Contact forces on a line: energy bounds for ABCD with masses 2 : 6 : 1 : 1

Particles on a continuous line, at zero total momentum, have H = Σpᵢ²/2mᵢ − Σgᵢⱼ δ(xᵢ − xⱼ), with ħ = 1, masses m_A = 2, m_B = 6, m_C = 1 and m_D = 1, and couplings g_AB = 1, g_AC = 2, g_AD = 3, g_BC = 1, g_BD = 3 and g_CD = 3. Bound the bottom E of the spectrum of ABCD, and test its stability.

Bounds given as decimals are rounded outwards (lower ones down, upper ones up), and decimal values of ε down. Percentages come from the printed numbers.

Pairs. If the kinetic energy is shared out as Σaᵢⱼpᵢⱼ², with pᵢⱼ conjugate to xᵢ − xⱼ, each attractive pair contributes at least −g²/4a. With μ the reduced mass, the naive a = 1/(6μ) drops the pairs' overall motion, and Hall and Post's a = (mᵢ + mⱼ)/(2μΣm) does not. Their optimized version also mixes spectators' momenta into each pᵢⱼ (particles are numbered alphabetically). Percentages are gaps to the best upper bound, relative to its size.
The attractive pairs AB, AC, AD, BC, BD and CD get a = (1/9, 1/4, 1/4, 7/36, 7/36, 1/3) and E ≥ −9/4 − 4 − 9 − 9/7 − 81/7 − 27/4 = −244/7 (87%), or a = (4/15, 9/40, 9/40, 49/120, 49/120, 1/5) and E ≥ −15/16 − 40/9 − 10 − 30/49 − 270/49 − 45/4 ≥ −32.76 (75%). With p₁₂ = (p₁ − p₂)/2 − (3/32)p₃ − (9/64)p₄, p₁₃ = (p₁ − p₃)/2 + (17/110)p₂ + (8/55)p₄, p₁₄ = (p₁ − p₄)/2 + (1/41)p₃, p₂₃ = (p₂ − p₃)/2 + (23/98)p₁ + (25/98)p₄, p₂₄ = (p₂ − p₄)/2 + (9/64)p₁ + (1/8)p₃ and p₃₄ = (p₃ − p₄)/2 − (7/57)p₁ − (17/114)p₂, the shares can be a = (0.1263, 0.3306, 0.4247, 0.1525, 0.3893, 0.5060), rounded down, and E ≥ −22.17 (19%).

Orderings. Cut space into the orderings of the particles, and split each contact's g into shares y and y′ for the two orderings that meet there. In one ordering, give the particles numbers u that step up by y from left to right. Completing the squares |∂ᵢΨ + 2mᵢuᵢΨ|², with Σmu shifted to 0, absorbs those shares and leaves the energy ε = −2[Σmu² − (Σmu)²/Σm], so E ≥ min ε. One choice is y = g/2. Another is Barta's, 2mᵢuᵢ = −∂ᵢ ln ψ for ψ = exp(−Σκᵢⱼ|xᵢ − xⱼ|) with κ = μg, and then ε is ψ's local energy. Mirror images are counted together.
Here κ = 3/2 (AB), 4/3 (AC), 2 (AD), 6/7 (BC), 18/7 (BD) and 3/2 (CD).
ordering | ε for y = g/2 | 2mu from ψ | its ε
ABCD | −181/20 | −29/6, −27/14, 29/42, 85/14 | −24.82
ABDC | −421/20 | −29/6, −27/14, 43/14, 155/42 | −17.68
ACBD | −66/5 | −29/6, −43/42, −3/14, 85/14 | −24.80
ACDB | −221/4 | −29/6, −43/42, 13/14, 69/14 | −8.82
ADBC | −156/5 | −29/6, −29/14, 45/14, 155/42 | −15.66
ADCB | −789/20 | −29/6, −29/14, 83/42, 69/14 | −11.97
BACD | −349/20 | −69/14, −11/6, 29/42, 85/14 | −21.54
BADC | −501/20 | −69/14, −11/6, 43/14, 155/42 | −14.40
BCAD | −381/20 | −69/14, −83/42, 5/6, 85/14 | −2213/98
BDAC | −921/20 | −69/14, −13/14, 13/6, 155/42 | −1023/98
CABD | −49/5 | −155/42, −13/6, −3/14, 85/14 | −2589/98
CBAD | −33/4 | −155/42, −45/14, 5/6, 85/14 | −2575/98
Halving is limited by ACDB, where u = (0, 1, 5/2, 4) and E ≥ −2[413/4 − (55/2)²/10] = −221/4 (196%). Barta's choice is limited by CABD, and gives E ≥ −2589/98 (41%).

Best shares. Maximizing min ε, with y + y′ ≥ g at each contact, is a convex problem, whose solution is rounded here. The last column compares its multipliers with the orderings' probabilities in the best one-term trial state, each rounded so that they add up to 1.
ordering | y | ε | probability
ABCD | 0.88, 0.46, 2.36 | −18.97 | 0.085 / 0.073
ABDC | 0.91, 1.69, 0.64 | −18.92 | 0.108 / 0.105
ACBD | 0.79, 0.54, 2.4 | −19.06 | 0.086 / 0.076
ACDB | 0.71, 1.06, 0.6 | −18.90 | 0.050 / 0.070
ADBC | 0.6, 1.31, 1.39 | −19.10 | 0.097 / 0.098
ADCB | 0.7, 1.94, −0.39 | −18.96 | 0.050 / 0.062
BACD | 0.12, 0.85, 2.28 | −19.09 | 0.066 / 0.064
BADC | 0.09, 1.98, 0.72 | −19.10 | 0.081 / 0.093
BCAD | −0.28, 1.15, 2.3 | −19.00 | 0.062 / 0.060
BDAC | 0.59, 1.02, 1.29 | −18.88 | 0.076 / 0.098
CABD | 1.21, 0.56, 2.41 | −19.10 | 0.125 / 0.106
CBAD | 1.28, 0.44, 2.4 | −19.00 | 0.114 / 0.095
So E ≥ −19.10, and with six decimals in y, E ≥ −19.01 (1.7%, 0.1 s).

Upper bounds. The state exp(−Σ c × gap between neighbours) is continuous if each rate c depends only on the two groups that the gap separates, and an ordering then has weight Π1/c, as does its mirror image.
Barta's ψ has c = 29/6 (A|BCD), 69/14 (B|ACD), 155/42 (C|ABD), 85/14 (D|ABC), 142/21 (AB|CD), 41/7 (AC|BD) and 145/21 (AD|BC), and the weighted mean of its unrounded ε gives E ≤ −18.08. Rates (5.3, 6, 3.8, 5.5, 6.8, 6.5, 7.3) give −18.49, and a sum of six such terms gives −18.69 (10 s).

Result. The same method bounds the fragments, whose energies are the break-up thresholds. For the whole cluster, −19.01 ≤ E ≤ −18.69. The thresholds obey E(ABD) ≥ −10.25, E(ACD) ≥ −8.72, E(BCD) ≥ −8.36 and E(BD) + E(AC) ≥ −5.20, and the rest are no lower than the last, so ABCD is stable by at least 8.4.